Building the Kantorovich potential of five electrons on 10 sites of a triangular lattice

A finite lattice model has five electrons, at most one per site. Along two unit vectors at 60°, the sites are A (2,0), B (3,0), C (1,1), D (2,1), E (3,1), F (4,1), G (0,2), H (1,2), J (2,2), K (3,2):

    A B
   C D E F
  G H J K

The Coulomb pair energy 60/r is rounded to w = 60, 35, 30, 23, 20, 17 at squared distances r² = 1, 3, 4, 7, 9, 13. The mean occupations are ρ = A 0.9, B 0.4, C 0.2, D 0.4, E 0.4, F 0.5, G 0.8, H 0.7, J 0.3, K 0.4. A plan is a mixture of configurations (lists of occupied sites) with these means, and V is the least mean repulsion of any plan. No quantum state with these occupations has less.

The pair energies are
   B  C  D  E  F  G  H  J  K
A 60 60 60 35 23 30 35 30 23
B    35 60 60 35 23 30 35 30
C       60 30 20 60 60 35 23
D          60 30 35 60 60 35
E             60 23 35 60 60
F                17 23 35 60
G                   60 30 20
H                      60 30
J                         60

Given any potential u on the sites, call a configuration's repulsion minus its sum of u its net energy. If c is the lowest of the 252 net energies, averaging gives V ≥ c + Σ u_i ρ_i. Start from u = 0. The lowest configuration is ABFGJ, so V ≥ c = 60 + 23 + 30 + 30 + 35 + 23 + 35 + 17 + 35 + 30 = 318.

If every lowest configuration has at most k electrons in a set S, but ρ(S) > k, raising u on S by δ gains δ(ρ(S) − k), until a fuller configuration ties. Each step scans many sets for an S with a large gain. It lists the configurations that are lowest, then one that ties with them soonest and its present net energy. A site written twice counts double, and is raised by 2δ.
1. S = ACDEHJ has ρ = 2.9 but gets 2 from ABFGJ. ACFGJ has 3 there, at 340, so δ = 22. Now u = (22, 0, 22, 22, 22, 0, 0, 22, 22, 0), c = 274, V ≥ 337.8.
2. S = ABCDH has ρ = 2.6 but gets 2 from ABFGJ, ACFGJ. ACFHK has 3 there, at 357 − 22 − 22 − 22 = 291, so δ = 17. Now u = (39, 17, 39, 39, 22, 0, 0, 39, 22, 0), c = 240, V ≥ 348.
3. S = BDE has ρ = 1.2 but gets at most 1 from ABFGJ, ACFGJ, ACFHK. BCEFH has 2 there, at 388 − 17 − 39 − 22 − 39 = 271, so δ = 31. Now u = (39, 48, 39, 70, 53, 0, 0, 39, 22, 0), c = 209, V ≥ 354.2.
4. S = ADHJK has ρ = 2.7 but gets at most 2 from ABFGJ, BCEFH. ABGHK has 3 there, at 341 − 39 − 48 − 39 = 215, so δ = 6. Now u = (45, 48, 39, 76, 53, 0, 0, 45, 28, 6), c = 197, V ≥ 358.4.
5. S = CDGHJ has ρ = 2.4 but gets 2 from ABFGJ, ABGHK. ADFGJ has 3 there, at 350 − 45 − 76 − 28 = 201, so δ = 4. Now u = (45, 48, 43, 80, 53, 0, 4, 49, 32, 6), c = 189, V ≥ 360.
6. S = BCDE has ρ = 1.4 but gets 1 from ABFGJ, ABGHK, ADFGJ. ACEFH has 2 there, at 381 − 45 − 43 − 53 − 49 = 191, so δ = 2. Now u = (45, 50, 45, 82, 55, 0, 4, 49, 32, 6), c = 187, V ≥ 360.8.
7. S = EGHJ has ρ = 2.2 but gets at most 2 from ABFGJ, ABGHK, ACEFH, ADEFG, ADFGJ, BCDFH. ABEGH has 3 there, at 391 − 45 − 50 − 55 − 4 − 49 = 188, so δ = 1. Now u = (45, 50, 45, 82, 56, 0, 5, 50, 33, 6), c = 185, V ≥ 361.
8. S = DEHJK has ρ = 2.2 but gets at most 2 from ABEGH, ABFGJ, ABGHK, ACEFH, ADEFG, ADFGJ, AEFGH. BCEHK has 3 there, at 393 − 50 − 45 − 56 − 50 − 6 = 186, so δ = 1. Now u = (45, 50, 45, 83, 57, 0, 5, 51, 34, 7), c = 183, V ≥ 361.2.
9. S = DH has ρ = 1.1 but gets 1 from ABEGH, ABGHK, ACEFH, ADEFG, ADFGJ, AEFGH, BCEHK. BCDFH has 2 there, at 413 − 50 − 45 − 83 − 51 = 184, so δ = 1. Now u = (45, 50, 45, 84, 57, 0, 5, 52, 34, 7), c = 182, V ≥ 361.3.
10. S = ADEHJK has ρ = 3.1 but gets at most 3 from ABEGH, ABGHK, ACEFH, ADEFG, ADFGJ, AEFGH, BCDFH, BCEHK, BDFGH. ADEFH has 4 there, at 421 − 45 − 84 − 57 − 52 = 183, so δ = 1. Now u = (46, 50, 45, 85, 58, 0, 5, 53, 35, 8), c = 179, V ≥ 361.4.
11. S = CDGH has ρ = 2.1 but gets 2 from ABEGH, ABGHK, ACEFH, ADEFG, ADEFH, ADEGK, ADFGJ, AEFGH, BCEHK. BCDFH has 3 there, at 413 − 50 − 45 − 85 − 53 = 180, so δ = 1. Now u = (46, 50, 46, 86, 58, 0, 6, 54, 35, 8), c = 177, V ≥ 361.5.
12. S = ACDEGHHJJK has ρ = 5.1 but gets at most 5 from ABEGH, ABGHK, ACEFH, ADEFG, ADEFH, ADEGK, ADFGJ, AEFGH, BCDFH, BCEHK, BDFGH. ACEHK has 6 there, at 391 − 46 − 46 − 58 − 54 − 8 = 179, so δ = 2. Now u = (48, 50, 48, 88, 60, 0, 8, 58, 39, 10), c = 167, V ≥ 361.7.
13. S = CDGH has ρ = 2.1 but gets 2 from ABEGH, ABGHK, ACEFH, ACEHK, ADEFH, ADEGK, ADFGJ, AEFGH, AEGHK, BCEHK. BCDFH has 3 there, at 413 − 50 − 48 − 88 − 58 = 169, so δ = 2. Now u = (48, 50, 50, 90, 60, 0, 10, 60, 39, 10), c = 163, V ≥ 361.9.

The lowest configurations can now be mixed into ρ, and such a plan attains the bound:
probability | configuration | repulsion | sum of u
0.3 | ADFGJ | 60 + 23 + 30 + 30 + 30 + 35 + 60 + 17 + 35 + 30 = 350 | 187
0.2 | ABGHK | 60 + 30 + 35 + 23 + 23 + 30 + 30 + 60 + 20 + 30 = 341 | 178
0.1 | ABEGH | 60 + 35 + 30 + 35 + 60 + 23 + 30 + 23 + 35 + 60 = 391 | 228
0.1 | ACEFH | 60 + 35 + 23 + 35 + 30 + 20 + 60 + 60 + 35 + 23 = 381 | 218
0.1 | AEFGH | 35 + 23 + 30 + 35 + 60 + 23 + 35 + 17 + 23 + 60 = 341 | 178
0.1 | AEGHK | 35 + 30 + 35 + 23 + 23 + 35 + 60 + 60 + 20 + 30 = 351 | 188
0.1 | BCDHK | 35 + 60 + 30 + 30 + 60 + 60 + 23 + 60 + 35 + 30 = 423 | 260
Hence V = 0.3·350 + 0.2·341 + 0.1·391 + 0.1·381 + 0.1·341 + 0.1·351 + 0.1·423 = 361.9, which is 69.84 below the mean field, Σ_{i<j} w_ij ρ_i ρ_j = 431.74. Relative to that 69.84, the gap was 63% initially, 11% after step 3, 1.3% after step 7, 0.72% after step 10 and 0.29% after step 12.

A state with this density exceeds V by its mean net energy above c. The next configurations are ABDHK (2 above), ADEFG (2 above), ADEGH (2 above), ADEHK (2 above), ADFGH (2 above) and ABCHK (5 above), which ties with four others. So any state with this density, quantum or classical, whose repulsion is at most 362.1 has at least 90% of its probability on the 14 lowest ones.